A two-dimensional donor in a disc with a magnetic field and a flux line: Temple and Lehmann bounds

In effective atomic units, H = ½(−i∇ + A)² − 2/r acts in the 2D continuum region r < 4, with ψ = 0 at r = 4. The vector potential A_φ = 0.05r + (1/3)/r describes a uniform field B = 0.1 and a line of 1/3 flux quanta at the centre. States go as e^(imφ). The wave function is regular at r = 0. Enclose E, the lowest level with m = −2. Levels are counted within that sector.

Bounds, including intermediate ones, are rounded outwards (lower ones down, upper ones up). Gaps and percentages come from the printed numbers.

If E < ρ ≤ E₂, the second level, then (H − E)(H − ρ) ≥ 0. That gives Temple's E ≥ ⟨H⟩ − variance/(ρ − ⟨H⟩) whenever ⟨H⟩ < ρ. Here ½(m/r + A_φ)² = (25/18)/r² − 1/12 + 0.00125r², so the kinetic energy has angular momentum 5/3. The terms −1/12 + 0.00125r² are at least −1/12. Removing the wall at r = 4 lowers every level, to the Coulomb level n = 5/3 + 3/2 = 19/6, so E₂ ≥ −2²/(2·(19/6)²) − 1/12 ≥ −0.2828. A share 0.46 of the kinetic energy holds −2/r above its level n = 13/6, −(72/169)/0.46. The other 0.54 sees the empty cavity, whose second level exceeds 1.978, so E₂ ≥ 0.54·1.978 − (72/169)/0.46 − 1/12 ≥ 0.05862. The tangent 2/r ≤ (319/288)/r² + 288/319 turns the empty cavity's Bessel order 5/3 into 3/4. That function's second positive zero exceeds 6.652, so E₂ ≥ 6.652²/32 − 288/319 − 1/12 ≥ 0.3966. Rounding down, take ρ = 0.3.

Put r = 4x and write the radial function as r^(5/3) f(x). On 0 < x < 1,
  Hf = [−75x f″ − 325f′ − (1200 + 200x − 48x³)f]/(2400x).
The measure is x^(13/3) dx, and f needs f(1) = 0. The first three basis functions are
  f₁ = 1 − x,  Hf₁ = −(35/96)/x + 5/12 + (1/12)x + (1/50)x² − (1/50)x³
  f₂ = x − x²,  Hf₂ = −(13/96)/x − 1/6 + (5/12)x + (1/12)x² + (1/50)x³ − (1/50)x⁴
  f₃ = x² − x³,  Hf₃ = −1/3 + (3/32)x + (5/12)x² + (1/12)x³ + (1/50)x⁴ − (1/50)x⁵
i, j | ⟨fᵢ, fⱼ⟩ | ⟨fᵢ, Hfⱼ⟩ | ⟨Hfᵢ, Hfⱼ⟩
1, 1 | 27/3344 | ≈−0.00157532583 | ≈0.00283717985
1, 2 | 27/5225 | ≈−4.08887711e-4 | ≈0.00293541301
2, 2 | 27/7700 | 648663/1973762560 | ≈0.00346512411
1, 3 | 27/7700 | 18831/246720320 | ≈0.00308750776
2, 3 | 27/10850 | ≈6.05949301e-4 | ≈0.00392487518
3, 3 | 27/14756 | ≈8.04125778e-4 | ≈0.00463499126

Alone, f₁ has ⟨H⟩ ≈ −0.195 and variance 0.3133. Subtracting 0.3133/0.495 ≈ 0.633 gives E ≥ −0.828.
The 2×2 secular equation ε² − 0.842267ε − 0.425591 ≈ 0 has roots −0.35536 and 1.1977 (rounded up), so E ≤ −0.35536. Lehmann's vector, which maximizes the Temple bound, is near
  f = 3f₁ − 2f₂ = 3 − 5x + 2x²,
  Hf = −(79/96)/x + 19/12 − (7/12)x − (8/75)x² − (1/10)x³ + (1/25)x⁴,
with ⟨H⟩ ≈ −0.322 and variance 0.06504. Subtracting 0.06504/0.622 ≈ 0.105 gives E ≥ −0.427.
The 3×3 secular equation ε³ − 4.02392ε² + 0.976577ε + 1.00654 ≈ 0 has roots −0.37989, 0.71906 and 3.6848 (rounded up), so E ≤ −0.37989. Lehmann's vector is near
  f = 8f₁ − 12f₂ + 5f₃ = 8 − 20x + 17x² − 5x³,
  Hf = −(31/24)/x + 11/3 − (371/96)x + (373/300)x² + (1/60)x³ + (17/50)x⁴ − (1/10)x⁵,
with ⟨H⟩ ≈ −0.37595 and variance 0.01343. Subtracting 0.01343/0.6760 ≈ 0.01987 gives E ≥ −0.3959.

More polynomials close the gap, which is given relative to Δ = E₂ − E ≈ 1.09:
functions | Ritz upper | Temple with Ritz's vector | Lehmann lower | gap/Δ | seconds
1 | −0.19 | −0.83 | −0.83 | 0.59 | 0.001
2 | −0.355 | −0.512 | −0.420 | 0.060 | 0.002
3 | −0.379 | −0.409 | −0.395 | 0.015 | 0.003
4 | −0.3820 | −0.3844 | −0.3834 | 0.0013 | 0.004
6 | −0.3821104 | −0.3821135 | −0.3821120 | 1.5e-6 | 0.007
8 | −0.38211051115 | −0.38211051206 | −0.38211051156 | 3.8e-10 | 0.01

The lower bound that each floor gives, with three functions (the last is min Hψ/ψ for a polynomial with one node):
floor | ρ | Lehmann
free atom | −0.2828 | −0.4961
shared kinetic energy | 0.05862 | −0.4043
inverse-square tangent | 0.3966 | −0.3927
local energy | 0.7 | −0.3855
At ρ = 0.3, raising the lower bound from −0.395 to −0.38211051156 closes 81% of the 3-function gap.

Local-energy bounds on the lowest level at five values of m:
m | lower | upper
1 | −0.4734 | −0.4733
0 | −2.8628 | −2.8627
−1 | −1.5004 | −1.5003
−2 | −0.3822 | −0.3821
−3 | 0.1519 | 0.1520
So E lies above the lowest levels of m = 1, 0 and −1, and below every level of m = −3.